Four electrons on a sphere around a monopole

Four electrons move on a continuous sphere of radius R = 1.5 bohr, pierced evenly by four flux quanta (all Landau levels, no Zeeman term). In units of R and ħ²/mR², and with kinetic momenta π, H = Σ½πᵢ² + ΣV over six pairs, with V = 1.5/r along the chord r. E is the lowest level with S = 2, L = 2.

Bounds are rounded outwards (lower ones down, upper ones up). Gaps come from the printed numbers.

Shells l = 2, 3, 4, 5, … have energies 1, 4, 8, 13, … This symmetry first occurs in the configuration (2)⁴, and has 1, 2, 5, 1, 4, 8, 2, … multiplets at kinetic energies 4, 7, 10, 11, 13, 14, 16, … So r ≤ 2 gives E ≥ 4 + 6 × 0.75 = 8.5.

In Legendre polynomials 1/r = ΣPₖ and r = 4/3 − (4/5)P₁ − (4/21)P₂ − (4/45)P₃ − (4/77)P₄ − … By exchange symmetry and angular momentum J, that state and the first of some other symmetries have these numbers of pairs.
pair | J | ⟨1/r⟩ = ⟨P₀⟩ + ⟨P₁⟩ + … | ⟨r⟩ | S = 2, L = 2 | S = 1, L = 2 | S = 0, L = 3 | S = 1, L = 4
(2)², antisymmetric | 1 | 1 − 5/9 + 1/7 + 0 − 1/189 = 110/189 | 520/297 | 9/5 | 9/5 | 3/2 | 11/10
(2)², antisymmetric | 3 | 1 + 0 − 8/49 − 5/196 − 1/1764 = 715/882 | 2210/1617 | 21/5 | 11/5 | 3/2 | 29/10
(2)², symmetric | 2 | 1 − 1/3 − 3/49 + 2/49 + 1/441 = 286/441 | 2600/1617 | 0 | 8/7 | 3/2 | 9/14
(2)², symmetric | 4 | 1 + 4/9 + 4/49 + 1/196 + 1/15876 ≈ 1.5312 | 0.96177 | 0 | 6/7 | 3/2 | 19/14
For S = 2, L = 2, first order is 4 + 1.5 × (1.0476 + 3.4048), so E ≤ 10.679. Bazley's V ≥ Π(ΠV⁻¹Π)⁻¹Π, with Π projecting on this configuration, puts 1/⟨r⟩ for ⟨1/r⟩, giving 4 + 1.5 × (1.0281 + 3.0730) ≈ 10.152, but the untouched levels start at 7, so only that much is proved.

Projecting V + c on all products under a kinetic cut leaves the others above cut − 6c. For example 1/(V + 3.4) ≈ 0.213 − 0.0451P₁ − 0.0296P₂ − 0.0211P₃ − … Against Rayleigh–Ritz there, relative to the Coulomb shift 6.57:
cut | multiplets | c | lower | upper | gap | time
10 | 3 | 0 | 10.000 | 10.630 | 9.6% | 30 ms
14 | 13 | 0.5 | 10.509 | 10.593 | 1.3% | 90 ms
19 | 38 | 1.4 | 10.552 | 10.579 | 0.41% | 0.15 s
24 | 77 | 2.2 | 10.561 | 10.576 | 0.23% | 0.48 s
31 | 165 | 3.4 | 10.5661 | 10.5749 | 0.13% | 8.7 s (with set-up for all rows)
At the last cut c = 0 would give 10.5582. Altogether 10.5661 ≤ E ≤ 10.5749. In the trial state's main configurations, the projected (and trial) state has weight 0.980 (0.980) in (2)⁴, 0.013 (0.013) in (2)³(3) and 0.005 (0.005) in (2)²(3)², and its pairs average P₁ ≈ −0.196 (−0.196), P₂ ≈ −0.079 (−0.079) and P₃ ≈ −0.010 (−0.010).

The same method encloses those other symmetries' lowest levels.
symmetry | first in | first order | lowest level | against E
S = 1, L = 2 | (2)⁴ | 4 + 1.5 × (1.0476 + 1.7834 + 0.7412 + 1.3125) ≈ 11.327 | [10.841, 10.930] | 0.2661 to 0.3639 above
S = 0, L = 3 | (2)⁴ | 4 + 1.5 × (0.8730 + 1.2160 + 0.9728 + 2.2968) ≈ 12.038 | [11.26, 11.41] | 0.6851 to 0.8439 above
S = 1, L = 4 | (2)⁴ | 4 + 1.5 × (0.6402 + 2.3509 + 0.4169 + 2.0781) ≈ 12.229 | [11.45, 11.59] | 0.8751 to 1.0239 above